A nuclear rotor with two frozen quasiparticles at spin 13: bounds from sums of squares

A rigid core with rotational constants a_k = 6, 2, 1 carries a fixed angular momentum j = (11/2, 0, 13/2). Its energy is Σ a_k (S_k − j_k)², less the constant 223.75. On the 27 states of S = 13, with [S_x, S_y] = iS_z,
H = 6 S_x² + 2 S_y² + S_z² − 66 S_x − 13 S_z.
Bound the lowest eigenvalue E.

Bounds are rounded outwards (lower ones down, upper ones up). Gaps and percentages come from the printed numbers, unless stated otherwise.

A coherent state along the unit vector n has ⟨S_x²⟩ = 162.5 n_x² + 6.5, so ⟨H⟩ = 975 n_x² + 325 n_y² + 162.5 n_z² − 858 n_x − 169 n_z + 58.5. At n = (0.47, 0, √0.7791), E ≤ −151.94. At the unrounded minimum the curvatures of ⟨H⟩/S are 39.748 and 111.87, so harmonic fluctuations would lower its −151.954 by (√111.87 − √39.748)²/4, to −156.517 (uncertified). With m the projection on the unrounded best n, the states m = 12 and 11 lie 75.8 and 149 above m = 13, and |⟨13|H|11⟩| ≈ 26.0. Mixing m ≥ 11 gives E ≤ −156.439, m ≥ 9 gives E ≤ −156.849, m ≥ 5 gives E ≤ −156.917 and m ≥ −3 gives E ≤ −156.918.

Berezin–Lieb. H is an integral over coherent-state projectors, which resolve the identity, of a function found by S_x → 14 n_x and S_x² → 14·14.5 n_x² − 7. So E is at least that function's minimum on the sphere. The function is 1218 n_x² + 406 n_y² + 203 n_z² − 924 n_x − 182 n_z − 63. Adding −101.5 (n² − 1) and completing squares, E ≥ −63 + 101.5 − 462²/1116.5 − 91²/101.5 ≥ −234.26.

Real squares. Adding −0.46 times the Casimir S_x² + S_y² + S_z² = 182 gives H − 83.72 = 5.54 S_x² + 1.54 S_y² + 0.54 S_z² − 66 S_x − 13 S_z. Completing each square, E ≥ 83.72 − 33²/5.54 − 6.5²/0.54 ≥ −191.10. Equality would need the sharp values S_x ≈ 5.96, S_y = 0 and S_z ≈ 12.0, against ΔS_x ΔS_y ≥ |⟨S_z⟩|/2 ≈ 6.

Complex squares are positive too, and bring in the commutators:
A = 5.447 S_x + 2.776 iS_y − 32.94, A†A = 29.669809 S_x² + 7.706176 S_y² − 358.84836 S_x − 15.120872 S_z + 1085.0436,
B = 0.447 S_z − 0.12 iS_y − 5.112, B†B = 0.0144 S_y² + 0.199809 S_z² − 0.05364 S_x − 4.570128 S_z + 26.132544.
With −0.553 times the Casimir,
H − 100.646 = 5.447 S_x² + 1.447 S_y² + 0.447 S_z² − 66 S_x − 13 S_z = A†A/5.447 + B†B/0.447 + r S_y² − 32.94²/5.447 − 5.112²/0.447,
where r = 1.447 − 2.776²/5.447 − 0.12²/0.447 ≈ 2.9×10⁻⁵ > 0. So E ≥ 100.646 − 32.94²/5.447 − 5.112²/0.447 ≥ −157.017.

Diagonalization gives E ≤ −156.91824, which is about 4.96 below the best coherent state's −151.954. Gaps are shares of that 4.96. The ground state's unrounded moments give ⟨A†A/5.447⟩ ≈ 0.0052, ⟨B†B/0.447⟩ ≈ 0.093 and ⟨r S_y²⟩ ≈ 0.00032. The harmonic estimate is too high by 8.1%. The best sums of squares of polynomials of degree d in the spin give these bounds, beside the (uncertified) moments of their dual solutions. Each row has its own certificate, which isn't printed, so d = 1 can beat the rounded squares above.
d | operators | E ≥ | gap | ⟨S_x²⟩ | ⟨S_y²⟩ | ⟨S_z²⟩ | ⟨S_x⟩ | ⟨S_z⟩ | time
1 | 4 | −157.01588 | 2.0% | 39.47 | 11.21 | 131.32 | 6.05 | 11.42 | 20 ms
2 | 9 | −156.91832 | 0.0016% | 39.51 | 11.07 | 131.42 | 6.05 | 11.42 | 70 ms
exact | – | −156.91825 | – | 39.51 | 11.07 | 131.42 | 6.05 | 11.42 | –

For other spins, with the linear terms multiplied by S/13, the energy, that scale and each method's gap are below. The row S = 13 uses the figures above, and the others unrounded ones.
S | E ≤ | scale | Berezin–Lieb | real squares | d = 1 | d = 2
3 | −1.45 | 1.14 | 1778% | 667% | 4.8% | 0.73%
13/2 | −29.33 | 2.47 | 1629% | 685% | 3.5% | 0.021%
13 | −156.91 | 4.96 | 1559% | 689% | 2.0% | 0.0016%
26 | −707.52 | 9.96 | 1521% | 690% | 1.0% | ≤0.01%
52 | −2990.42 | 19.9 | 1503% | 692% | 0.53% | ≤0.01%